Contact forces on a line: energy bounds for AAAABB with masses 3 : 1

Particles on a continuous line, at zero total momentum, have H = Σpᵢ²/2mᵢ − Σgᵢⱼ δ(xᵢ − xⱼ), with ħ = 1, masses m_A = 3 and m_B = 1, and couplings g_AA = −1, g_AB = 4 and g_BB = 2. Like particles are bosons. Bound the bottom E of the spectrum of AAAABB, and test its stability.

Bounds given as decimals are rounded outwards (lower ones down, upper ones up), and decimal values of ε down. Percentages come from the printed numbers.

Pairs. If the kinetic energy is shared out as Σaᵢⱼpᵢⱼ², with pᵢⱼ conjugate to xᵢ − xⱼ, each attractive pair contributes at least −g²/4a. With μ the reduced mass, the naive a = 1/(10μ) drops the pairs' overall motion, and Hall and Post's a = (mᵢ + mⱼ)/(2μΣm) does not. Their optimized version also mixes spectators' momenta into each pᵢⱼ (particles are numbered alphabetically). Percentages are gaps to the best upper bound, relative to its size.
The attractive pairs AB and BB get a = (2/15, 1/5) and E ≥ 8 × (−30) − 5 = −245 (294%), or a = (4/21, 1/7) and E ≥ 8 × (−21) − 7 = −175 (181%). With p₁₅ = (p₁ − p₅)/2 − (1/134)(p₂ + p₃ + p₄) + (9/134)p₆ and p₅₆ = (p₅ − p₆)/2, the shares can be a = (0.32328, 0.16806), rounded down, and E ≥ −104.94 (69%).

Orderings. Cut space into the orderings of the particles, and split each contact's g into shares y and y′ for the two orderings that meet there. In one ordering, give the particles numbers u that step up by y from left to right. Completing the squares |∂ᵢΨ + 2mᵢuᵢΨ|², with Σmu shifted to 0, absorbs those shares and leaves the energy ε = −2[Σmu² − (Σmu)²/Σm], so E ≥ min ε. One choice is y = g/2. Another is Barta's, 2mᵢuᵢ = −∂ᵢ ln ψ for ψ = exp(−Σκᵢⱼ|xᵢ − xⱼ|) with κ = μg, and then ε is ψ's local energy. Mirror images are counted together.
Here κ = −3/2 (AA), 3 (AB) and 1 (BB).
ordering | ε for y = g/2 | 2mu from ψ | its ε
AAAABB | −19 | −3/2, −9/2, −15/2, −21/2, 11, 13 | −353/2
AAABAB | −391/4 | −3/2, −9/2, −15/2, 5, −9/2, 13 | −227/2
AAABBA | −391/4 | −3/2, −9/2, −15/2, 5, 7, 3/2 | −101/2
AABAAB | −391/4 | −3/2, −9/2, −1, −3/2, −9/2, 13 | −185/2
AABABA | −1063/4 | −3/2, −9/2, −1, −3/2, 7, 3/2 | −59/2
AABBAA | −124 | −3/2, −9/2, −1, 1, 9/2, 3/2 | −17/2
ABAAAB | −279/4 | −3/2, −7, 3/2, −3/2, −9/2, 13 | −227/2
ABAABA | −727/4 | −3/2, −7, 3/2, −3/2, 7, 3/2 | −101/2
BAAAAB | −55/4 | −13, 9/2, 3/2, −3/2, −9/2, 13 | −353/2
Halving is limited by AABABA, where u = (0, −1/2, 3/2, 7/2, 11/2, 15/2) and E ≥ −2[955/4 − (77/2)²/14] = −1063/4 (327%). Barta's choice is limited by AAAABB, and gives E ≥ −353/2 (183%).

Best shares. Maximizing min ε, with y + y′ ≥ g at each contact, is a convex problem, whose solution is rounded here. The last column compares its multipliers with the orderings' probabilities in the best one-term trial state, each rounded so that they add up to 1.
ordering | y | ε | probability
AAAABB | −0.33, −0.5, −0.5, 4.56, 1 | −72.06 | 0.133 / 0.069
AAABAB | −0.5, −0.5, 2.64, −0.56, 4.23 | −71.65 | 0.143 / 0.102
AAABBA | −0.5, −0.5, 3.08, 1, −0.23 | −71.75 | 0.107 / 0.143
AABAAB | −0.5, 0.89, 1.36, −0.5, 4.66 | −72.21 | 0.147 / 0.133
AABABA | −0.5, 1.07, 0.92, 2.55, −0.66 | −71.81 | 0.114 / 0.187
AABBAA | −0.5, 1.45, 1, 1.45, −0.5 | −71.86 | 0.051 / 0.093
ABAAAB | −0.76, 3.11, −0.5, −0.5, 4.79 | −71.83 | 0.153 / 0.133
ABAABA | −0.79, 2.93, −0.5, 2.93, −0.79 | −72.35 | 0.062 / 0.093
BAAAAB | 4.76, −0.5, −0.5, −0.5, 4.76 | −71.83 | 0.090 / 0.047
So E ≥ −72.35, and with six decimals in y, E ≥ −71.91 (15%, 0.08 s).

Upper bounds. The state exp(−Σ c × gap between neighbours) is continuous if each rate c depends only on the two groups that the gap separates, and an ordering then has weight Π1/c, as does its mirror image.
Barta's ψ has c = 3/2 (A|AAABB), 13 (B|AAAAB), 6 (AA|AABB), 17/2 (AB|AAAB), 24 (BB|AAAA), 27/2 (AAA|ABB) and 7 (AAB|AAB), and the weighted mean of its ε gives E ≤ −38.71. Rates (7.1, 10, 13, 13, 19, 17, 13) give −60.29, and a sum of six such terms gives −62.26 (4.9 s).

Result. The same method bounds the fragments, whose energies are the break-up thresholds. For the whole cluster, −71.91 ≤ E ≤ −62.26. The thresholds obey E(AAABB) ≥ −53.34, E(AABB) + E(AA) ≥ −34.34, E(AAAAB) ≥ −27.15 and E(AAB) + E(AAB) ≥ −26.49, and the rest are no lower than the last, so AAAABB is stable by at least 8.9.